Weighted Anderson clusters for a spin-1 Heisenberg strip with one site, one square and five heptagons per cell

Each site n ∈ ℤ has a spin Sₙ of length 1 (ħ = 1), and

H = Σₙ [Sₙ·Sₙ₊₃ + Sₙ·Sₙ₊₄].

Bound the ground-state energy per site, e, by sharing each coupling among its copies in a finite cluster, equally and then optimally.

Gaps come from the printed, rounded bounds.

If the translates of K add up to H, then e is at least K's lowest level. All bounds are verified and rounded outwards. On S₁…S₅, equal shares give

K = (1/2) (S₁·S₄ + S₂·S₅) + S₁·S₅.

The lowest sectors of K begin at −2.810 for total spin 0 (6 multiplets), −3 for 1 (15), −2.810 for 2 (15) and −2.249 for 3 (10). So e ≥ −3.

On S₁…S₆, equal shares give

K = (1/3) (S₁·S₄ + S₂·S₅ + S₃·S₆) + (1/2) (S₁·S₅ + S₂·S₆).

The lowest sectors of K begin at −2.908 for total spin 0 (15 multiplets), −2.830 for 1 (36), −2.533 for 2 (40) and −1.801 for 3 (29). So e ≥ −2.908.

The lowest multiplet has ⟨S₁·S₄⟩ = −1.52, ⟨S₂·S₅⟩ = −1.33 and ⟨S₃·S₆⟩ = −1.52. To first order, moving part of a positive coupling to a copy with a higher mean raises the level. Optimizing and rounding gives

K = (1/6) S₁·S₄ + (2/3) S₂·S₅ + (1/6) S₃·S₆ + 0.5 S₁·S₅ + 0.5 S₂·S₆.

The lowest sectors of K begin at −2.873 for total spin 0, −2.825 for 1, −2.632 for 2 and −2.184 for 3. So e ≥ −2.873.

Matrix-product states of bond dimension χ give e ≤ −1.707 (χ = 2), −1.795 (χ = 4), −1.944 (χ = 8), −2.073 (χ = 16), −2.119 (χ = 32) and −2.138 (χ = 48). The table has each cluster's lower bound with equal shares, that level's total spin, and the bound with optimized shares. A gap is the distance to −2.138 as a fraction of |e| ≈ 2.138.

cluster | states | equal shares | total spin | gap | optimized | gap | time
S₁…S₅ | 243 | −3 | 1 | 40% | −3 | 40% | 0.01 s
S₁…S₆ | 729 | −2.908 | 0 | 36% | −2.873 | 34% | 0.06 s
S₁…S₇ | 2187 | −2.741 | 0 | 28% | −2.741 | 28% | 0.09 s
S₁…S₈ | 6561 | −2.578 | 0 | 21% | −2.559 | 20% | 0.1 s
S₁…S₉ | 19683 | −2.456 | 1 | 15% | −2.424 | 13% | 0.9 s

So −2.424 ≤ e ≤ −2.138. The lower bound comes from the row S₁…S₉, by a separate certificate that is not printed. On S₁…S₆ optimizing gains 0.035. With the rest kept equal, reweighting Sₙ·Sₙ₊₃ alone recovers over 99.9% of the unrounded gain; Sₙ·Sₙ₊₄ alone, under 0.1%.

On S₁…S₉, the rounded shares below, listed from left to right, prove e ≥ −2.426. This cluster's −2.424 in the table above uses the shares before rounding. At the optimum, some state of the lowest level gives all copies of a term one mean. The means are uncertified.

term | copies' means at equal shares | new shares | common mean at the optimum | trial state
Sₙ·Sₙ₊₃ | −1.35, −1.07, −0.58, −0.58, −1.07, −1.35 | 0.13, 0.23, 0.14, 0.14, 0.23, 0.13 | −1.168 | −1.051
Sₙ·Sₙ₊₄ | −1.22, −1.50, −1.84, −1.50, −1.22 | 0.27, 0.14, 0.18, 0.14, 0.27 | −1.256 | −1.088

Periodic rings have the uncertified energies per site −1.9411 for 9 sites (above [−2.424, −2.138]) and −1.5560 for 10 (above).

With coupling J on Sₙ·Sₙ₊₄, the cluster S₁…S₆ has these rounded best shares. The upper bounds use χ ≤ 16.

J | equal-share bound | shares of Sₙ·Sₙ₊₃ | Sₙ·Sₙ₊₄ | e ≥ | e ≤
0.25 | −2.067 | 0.1, 0.8, 0.1 | 0.125, 0.125 | −2.053 | −1.447
0.5 | −2.268 | 0.1, 0.8, 0.1 | 0.25, 0.25 | −2.242 | −1.590
1.5 | −3.680 | 0.2, 0.6, 0.2 | 0.75, 0.75 | −3.640 | −2.604
2 | −4.521 | 0.2, 0.6, 0.2 | 1, 1 | −4.47901 | −3.207